Is there a gap in a qutrit chain with the moves 02 ↔ 20 and 12 ↔ 21?

Each site of an infinite chain has the states |0⟩, |1⟩, |2⟩, and H = Σhᵢ, where hᵢ acts on 2 consecutive sites as P₁ + P₂ + 2P₃, with orthogonal projectors on
P₁: 2|02⟩ − 3|20⟩
P₂: 2|12⟩ + |21⟩
P₃: the span of |10⟩, |11⟩, |22⟩
Bound Δ, the infimum of the positive spectrum over all finite defects and domain walls between zero-energy states.

All bounds are rounded outwards (lower ones down, upper ones up). The percentage after “at least” comes from the printed bounds, and is rounded down.

The moves conserve the counts N(1) and N(2). Up to period 3, the repeating pattern on which no term acts is 0.

Upper bounds. H maps a finite defect in such patterns only to other shapes and positions of it, and any positive level among these is at least Δ (z is the Bloch phase per step, tried at ±1). A search of hundreds of defects for low levels gave these examples:
- …000 1 000… cannot move. On it H = 2.
- …000 2 000… only hops, in steps of 1. On it 13H = 13 − 6z − 6z⁻¹. At z = 1 this is 1/13.

On 3 sites, h₁+h₂ splits the strings on which it acts into connected classes:
002 020 200: [[4,−6,0], [−6,13,−6], [0,−6,9]]/13, eigenvalues 0, 7/13, 19/13
010 (and 3 more with this spectrum): 2
012 021 201: [[52,26,0], [26,33,−30], [0,−30,45]]/65, characteristic polynomial x(65x² − 130x + 61), eigenvalues 0, (65 − 2√65)/65, (65 + 2√65)/65
022 202 220: [[30,−6,0], [−6,13,−6], [0,−6,35]]/13, characteristic polynomial 169x³ − 1014x² + 1823x − 870, eigenvalues 0.753, 2.41, 2.84
102 120 210: [[150,−30,0], [−30,97,26], [0,26,143]]/65, characteristic polynomial 65x³ − 390x² + 743x − 438, eigenvalues 1.15, 2.24, 2.60
110 (and 2 more with this spectrum): 4
112 121 211 (and 1 more with this spectrum): [[14,2,0], [2,5,2], [0,2,11]]/5, characteristic polynomial 25x³ − 150x² + 271x − 134, eigenvalues 0.805, 2.30, 2.90

Lower bounds. Let εₘ be the least nonzero level of m consecutive terms with open ends. Terms more than 1 apart commute, so their products are ≥ 0, and ‖h‖ ≤ 2. Squaring the block and adding its translates, as Knabe did, then gives Δ ≥ (mεₘ − 2)/(m − 1), which no length below makes positive. A semidefinite program also finds a γ for which H² − γH splits into positive m-term pieces and positive distant products, so Δ ≥ γ.
m | largest matrix | εₘ ≥ | in the class of | unknowns in the program | γ | seconds
2 | 3 | 7/13 | 002 | 5 | 0.0769230 | 0.03
3 | 6 | 0.3472 | 0002 | – | not run | 0.01
4 | 10 | 0.2532 | 00002 | – | not run | 0.03
5 | 20 | 0.2005 | 000002 | – | not run | 0.07
6 | 35 | 0.1683 | 0000002 | – | not run | 0.2
7 | 70 | 0.1471 | 00000002 | – | not run | 0.4

A short certificate, checked exactly, is M = {h₁,h₂} + ΣᵢΣ_P aᵢ(P) g(P) Pᵢ ≥ 0, where h = Σg(P) P:
projector | g | a₁, a₂ | g − Σa
P₁ | 1 | 6/13, 6/13 | 1/13
P₂ | 1 | 1/2, 11/26 | 1/13
P₃ | 2 | 2/3, 49/39 | 1/13
The anticommutators have total weight 1 at distance 1, as in H², and farther terms commute and have products ≥ 0. So the translates of M add up to at most H² − (1/13)H, and Δ ≥ 1/13. On each class of connected states on which a term acts, M is
002 020 200: [[24,−60,36], [−60,150,−90], [36,−90,54]]/169, eigenvalues 0 (×2), 228/169
010 (and 1 more with this spectrum): 98/39
012 021 201: [[572,494,−312], [494,591,−516], [−312,−516,540]]/1690, eigenvalues 0, 0.146, 0.862
022 202 220: [[1970,−648,108], [−648,450,−738], [108,−738,2242]]/507, eigenvalues 0.0266, 3.88, 5.29
100 (and 1 more with this spectrum): 4/3
102 120 210: [[13720,−7632,−936], [−7632,9264,6474], [−936,6474,17303]]/5070, eigenvalues 0.399, 2.90, 4.65
110 (and 2 more with this spectrum): 154/13
112 121 211: [[9500,2514,312], [2514,1569,2106], [312,2106,6655]]/1950, eigenvalues 0.127, 3.60, 5.36
122 212 221: [[11920,2574,312], [2574,1479,2046], [312,2046,4325]]/1950, eigenvalues 0.00666, 2.62, 6.46

The certificate meets the last defect's level, so Δ = 1/13 exactly. The level ε₇ exceeds Δ by at least 91%.